Boundary terms in a cluster bound for the spinless t–V model on a chain with triangles and five sites per cell at n = 1/2

Spinless fermions move on an infinite one-dimensional lattice with sites A, B, C, D and E in each cell. Each cell's bonds, with the far end's cell offset in brackets, are of four types:
  α: A–B
  β: A–D, B–D
  γ: C–E
  δ: D–E, C–D(1)
Coordination numbers are 2 for A, B, C and E, and 4 for D.

  H = Σ_bonds [−t T_ij + V q_i q_j],

with T_ij = c†_i c_j + h.c. and q_i = n_i − ½. Here t = 1 and V = 2. There are n = 1/2 fermions per site, or 5/2 per cell, and e is the ground-state energy per site.

Take the cluster C0 D0 E0 A1 B1 C1 D1 E1, with sites numbered 1 to 8 in that order. Sites are named by position, so B1 is site B of cell 1. Which equalities between the means of equivalent operators raise its lower bound on e most, starting from equal weights?

Bounds are rounded outwards (lower ones down, upper ones up). Gaps and percentages come from the printed numbers.

Averaging a ground state over the lattice's symmetries keeps its energy and gives equivalent terms equal means. The equivalent sites are A ~ B and C ~ E. So if a cluster operator h has the same total coefficient, for each type of term, as one cell of H − μ Σ q_i, then 5e = ⟨h⟩, which is at least the lowest level λ of h over all sectors of particle number. Each bound has its own best μ, and a cluster's means refer to a mixture of the lowest states of h with the right density. The cluster has the bonds α 45, β 47 57, γ 13 68, δ 17 23 78. Equal weights give
  h = −(T_45 + T_47 + T_57) − 0.5(T_13 + T_68) − (2/3)(T_17 + T_23 + T_78) + 2(q_4 q_5 + q_4 q_7 + q_5 q_7) + (q_1 q_3 + q_6 q_8) + (4/3)(q_1 q_7 + q_2 q_3 + q_7 q_8) − μ[(q_4 + q_5) + 0.5(q_1 + q_2 + q_3 + q_6 + q_7 + q_8)],
and e ≥ −0.9755 at μ ≈ 1.22. The largest sector has 70 states. Some of the means that should agree are (uncertified)
  T_13 0.322, T_68 0.889;
  q_1 q_3 −0.082, q_6 q_8 −0.225;
  T_17 0.648, T_23 0.907, T_78 0.335;
  q_1 q_7 −0.162, q_2 q_3 −0.228, q_7 q_8 −0.083;
  q_1 0.240, q_3 −0.098, q_6 −0.120, q_8 0.104;
  q_2 0.131, q_7 −0.145.

Upper bounds come from trial states. Uncorrelated sites, filled at random, have energy 0. A Hartree–Fock state in a doubled cell (densities that differ by up to 0.44 on equivalent sites) gives e ≤ −0.8774. Matrix-product states of bond dimension 16 and 40 give e ≤ −0.8926 and −0.8929. A gap is the distance from a lower bound to −0.8929, relative to the energy 0.8929 gained over the uncorrelated sites.

If operators F and G are equivalent in the lattice, a multiple of F − G may be added to h, and the best one forces ⟨F⟩ = ⟨G⟩. Below, operators are averaged over the permutations generated by (4 5). For the five types of operator whose means disagree most, among simple ones on up to three orbitals, imposing just the most violated relation gives
  T_23 − T_78, with mean 0.572: e ≥ −0.9450;
  T_68 − T_13, with mean 0.567: e ≥ −0.9540;
  q_1 − q_6, with mean 0.360: e ≥ −0.9679;
  q_1 T_23 − q_6 T_78, with mean 0.305: e ≥ −0.9671;
  q_2 − q_7, with mean 0.276: e ≥ −0.9675.
Each step below makes such trials and keeps the best, reoptimizing all coefficients. An arrow is a translation, and ~ another symmetry.
step | F | G | their sites | ⟨F⟩, ⟨G⟩ before | both after | lower bound | its rise as a share of the starting gap
1 | T_23 | T_78 | D0 E0 → D1 E1 | 0.907, 0.335 | 0.582 | −0.9450 | 37%
2 | q_2 | q_7 | D0 → D1 | 0.355, −0.133 | 0.0003 | −0.9322 | 15%
3 | q_1 q_7 | q_2 q_3 | C0 D1 ~ D0 E0 | −0.109, −0.189 | −0.130 | −0.9211 | 13%
4 | T_23 | T_17 | D0 E0 ~ C0 D1 | 0.597, 0.536 | 0.571 | −0.9200 | 1.3%
5 | T_68 | T_13 | C1 E1 → C0 E0 | 0.681, 0.634 | 0.655 | −0.9194 | 0.7%
6 | T_37 | T_12 | E0 D1 ~ C0 D0 | −0.021, −0.072 | −0.036 | −0.9190 | 0.5%
7 | q_6 T_45 | q_3 T_45 | C1 A1 B1 ~ E0 A1 B1 | 0.080, 0.027 | 0.044 | −0.9185 | 0.6%
8 | T_14 | T_48 | C0 A1 ~ A1 E1 | −0.136, −0.157 | −0.146 | −0.9184 | 0.1%
9 | q_3 | q_8 | E0 → E1 | 0.042, 0.027 | 0.037 | −0.9183 | 0.1%
10 | q_1 T_36 | q_8 T_36 | C0 E0 C1 ~ E1 E0 C1 | 0.090, 0.084 | 0.087 | −0.9183 | 0%
11 | q_7 T_14 | q_7 T_48 | D1 C0 A1 ~ D1 A1 E1 | −0.075, −0.079 | −0.077 | −0.9182 | 0.1%
12 | q_1 T_23 | q_6 T_78 | C0 D0 E0 → C1 D1 E1 | 0.056, 0.052 | 0.053 | −0.9182 | 0%
13 | q_3 | q_1 | E0 ~ C0 | 0.037, 0.033 | 0.036 | −0.9182 | 0%
14 | q_1 T_27 | q_3 T_27 | C0 D0 D1 ~ E0 D0 D1 | 0.004, 0.001 | 0.003 | −0.9182 | 0%

At step 3 the largest mismatch, 0.245 between T_38 and T_16, would have gained 0.0047, against 0.0111 for the one kept. Steps 6, 7, 8, 10, 11, 12 and 14 bring in operators that h did not contain. Rounded to three decimals, the final certificate, at μ = 0.612, adds to h
  0.346(T_23 − T_78) + 0.18(q_2 − q_7) + 1.052(q_1 q_7 − q_2 q_3) + 0.197(T_23 − T_17) + 0.183(T_68 − T_13) + 0.039(T_37 − T_12) + 0.275(q_6 T_45 − q_3 T_45) + 0.009(T_14 − T_48) − 0.091(q_3 − q_8) + 0.065(q_1 T_36 − q_8 T_36) + 0.149(q_7 T_14 − q_7 T_48) + 0.171(q_1 T_23 − q_6 T_78) + 0.198(q_3 − q_1) + 0.037(q_1 T_27 − q_3 T_27).
With 0, 1, 2, … fermions the lowest levels are about 4.53, −1.18, −3.05, −4.38, −4.591, −4.590, −3.84, −2.98, 1.47. The proved minimum gives e ≥ −4.5906/5 ≥ −0.9182.

Optimizing the weights of H's terms imposes 10 relations and gives −0.9188. Whole families add to that:
family | more relations | lower bound | share of that gap closed
+ q_k T_ij | 38 | −0.9180 | 3.1%
+ T_ij | 5 | −0.9182 | 2.3%
+ q_k q_i q_j | 12 | −0.9184 | 1.5%
+ q_i q_j | 5 | −0.9187 | 0.4%
+ the families on up to two orbitals together | 10 | −0.9181 | 2.7%
+ the families on up to three orbitals together | 60 | −0.9180 | 3.1%
The single families' largest mismatches at the optimized weights are q_1 T_23 0.069 against q_6 T_78 0.049; T_67 −0.031 against T_12 −0.082; q_6 q_7 q_8 −0.011 against q_1 q_2 q_3 −0.015; q_6 q_7 0.056 against q_1 q_2 0.053.
The last row took 0.5 s from a warm start, and the 14 chosen relations reach 99.7% of its gain over their starting point.

The gap 0.0251 of the best bound splits among the terms of H by the difference of their uncertified means:
term | coefficient per site | mean in the bound | in the best trial state | part of the gap
T_ij on α bonds | −0.2 | 0.9226 | 0.9125 | 0.002
q_i q_j on α bonds | 0.4 | −0.2113 | −0.2062 | 0.002
T_ij on β bonds | −0.4 | 0.2671 | 0.2830 | −0.006
q_i q_j on β bonds | 0.8 | −0.0189 | −0.0214 | −0.002
T_ij on γ bonds | −0.2 | 0.6520 | 0.6294 | 0.005
q_i q_j on γ bonds | 0.4 | −0.1543 | −0.1467 | 0.003
T_ij on δ bonds | −0.4 | 0.5749 | 0.5390 | 0.014
q_i q_j on δ bonds | 0.8 | −0.1311 | −0.1219 | 0.007

Result: −0.9180 ≤ e ≤ −0.8929, a gap of 2.8%. The lower bound comes from adding the family q_k T_ij, by a separate certificate that is not shown. The best mean-field energy found, −0.8774, is too high by 0.0155 to 0.0406.